Moment bounds for ions of spin 1/2 and 1 joined by a ligand at 80°

The cluster has five orbitals and seven electrons, with model parameters in eV:
- ion A: orbital d₁ at ε = −1; U = 6
- ligand L: orbitals x and y at ε = −8; U = 4, J = 0.8
- ion B: orbitals d₁ and d₂ at ε = −5; U = 6, J = 1
Each atom has Σ εᵢnᵢ + U Σ nᵢ↑nᵢ↓, plus Kanamori's (U − 5J/2)nᵢnⱼ − 2J Sᵢ·Sⱼ + J(c†ᵢ↑c†ᵢ↓cⱼ↓cⱼ↑ + h.c.) for each pair of its orbitals. The hopping −t Σσ (c†ᵢσ cⱼσ + h.c.) has t = 0.64 for A(d₁)–L(x); t = −0.64 for B(d₁)–L(x); t = 0.77 for A(d₁)–L(y) and B(d₁)–L(y); t = 0.1 for A(d₁)–B(d₁).

E(S) is this finite model's lowest energy with total spin S, measured from −24 eV, the rounded minimum without hopping. Do high-degree operators on single atoms or bilinears between atoms give the better lower bound?

Bounds are rounded outwards (lower ones down, upper ones up). Gaps and percentages come from the printed numbers, and those marked ≤ are rounded up.

Writing n(s) for n electrons with spin s, the interacting atoms have these lowest energies at and near their fillings:
- A: 0(0) at 0; 1(1/2) at −1; 2(0) at 4
- L: 2(0) at −12.8; 2(1) at −14.4; 3(1/2) at −16; 4(0) at −16
- B: 1(1/2) at −5; 2(0) at −5; 2(1) at −7; 3(1/2) at −2

Without hopping, a lowest state has 1(1/2) on A, 4(0) on L and 2(1) on B, at −1 − 16 − 7. With it, numerical eigenvectors give E(1/2) ≤ −0.38485 and E(3/2) ≤ −0.38525. For certified lower bounds we minimize ⟨H⟩ over symmetric moments that make ⟨X†Y⟩ positive semidefinite for X and Y in one list for the whole cluster, in a state annihilated by Σnᵢ − 7, by the total Sᶻ − S and S⁺, and by operators that lead to an impossible sector. The list always has 1, c, c† and the bilinears within each atom.

One route adds the bilinears between atoms, which gives the D, Q and G conditions. The other makes each interacting atom's density matrix positive, and adds the spin-½ parts of its cubic operators c†cc and quintic ones c†c†ccc, with adjoints, in which just one orbital, a hopping one, appears an odd number of times. For example, with L's orbitals numbered in order, the commutator of c₁↑ with that atom's energy is −8c₁↑ + 4n₁↓c₁↑ + 1.6n₂↑c₁↑ + 2.4n₂↓c₁↑ − 0.8S⁻₂c₁↓ + 0.8c†₁↓c₂↓c₂↑. Spin dressing adds Sᶻc↑ + S⁻c↓, with an ion's spin and another atom's hopping electron.

constraints | moments for each S | seconds | E(1/2) ≥ | E(3/2) ≥ | gap/|E(1/2)|
atomic density matrices | 127, 127 | 0.2 | −0.492 | −0.3870 | 28%
those + cubic | 277, 277 | 0.4 | −0.3972 | −0.38528 | 3.2%
those + cubic + quintic | 549, 549 | 1.6 | −0.3967 | −0.38526 | 3.1%
DQG | 273, 273 | 0.3 | −0.38486 | −0.38526 | ≤0.01%
DQG + atomic density matrices | 285, 285 | 0.6 | −0.38486 | −0.38526 | ≤0.01%
both routes | 645, 645 | 2.7 | −0.38486 | −0.38526 | ≤0.01%
both + spin dressing | 847, 847 | 4.7 | −0.38486 | −0.38526 | ≤0.01%

For the doublet, which hopping takes down to −0.385 eV, DQG ends within 0.01 meV, while the atomic route leaves 11.85 meV. The trial states put the doublet 0.4 meV above the quartet, and the table proves at least 0.39 meV. These are some uncertified optimal moments for S = 1/2, each rounded on its own, where a hop is Σσ (c†c + h.c.).

mean of | first row | with cubic | DQG | last row | trial state, symmetrized
electrons in A(d₁) | 1.000 | 1.013 | 1.035 | 1.035 | 1.035
electrons in L(x) | 1.944 | 1.968 | 1.970 | 1.970 | 1.970
electrons in L(y) | 1.987 | 1.956 | 1.960 | 1.960 | 1.960
electrons in B(d₁) | 1.000 | 1.022 | 1.035 | 1.035 | 1.035
electrons in B(d₂) | 1.070 | 1.041 | 1.000 | 1.000 | 1.000
spin squared on A | 0.750 | 0.740 | 0.724 | 0.724 | 0.724
spin squared on B | 1.911 | 1.920 | 1.956 | 1.956 | 1.956
hop A(d₁)–L(x) | 0.442 | 0.261 | 0.243 | 0.243 | 0.243
hop A(d₁)–L(y) | 0.086 | 0.289 | 0.272 | 0.272 | 0.272
hop A(d₁)–B(d₁) | 1.453 | 0.093 | 0.056 | 0.056 | 0.056
hop L(x)–B(d₁) | −0.441 | −0.255 | −0.243 | −0.243 | −0.243
spin product of A and B | −0.941 | −0.938 | −0.948 | −0.948 | −0.948

Scaling every hopping changes the comparison as follows, leaving out S = 3/2 (within 1 meV throughout).

S | factor | E(S) ≤ | with cubic | gap | DQG | gap
1/2 | 0.25 | −0.025215 | −0.02540 | 0.73% | −0.025217 | ≤0.01%
1/2 | 0.5 | −0.099765 | −0.1011 | 1.3% | −0.099767 | ≤0.01%
1/2 | 2 | −1.38077 | −1.508 | 9.2% | −1.38078 | ≤0.01%
1/2 | 4 | −4.59058 | −5.093 | 11% | −4.59111 | 0.012%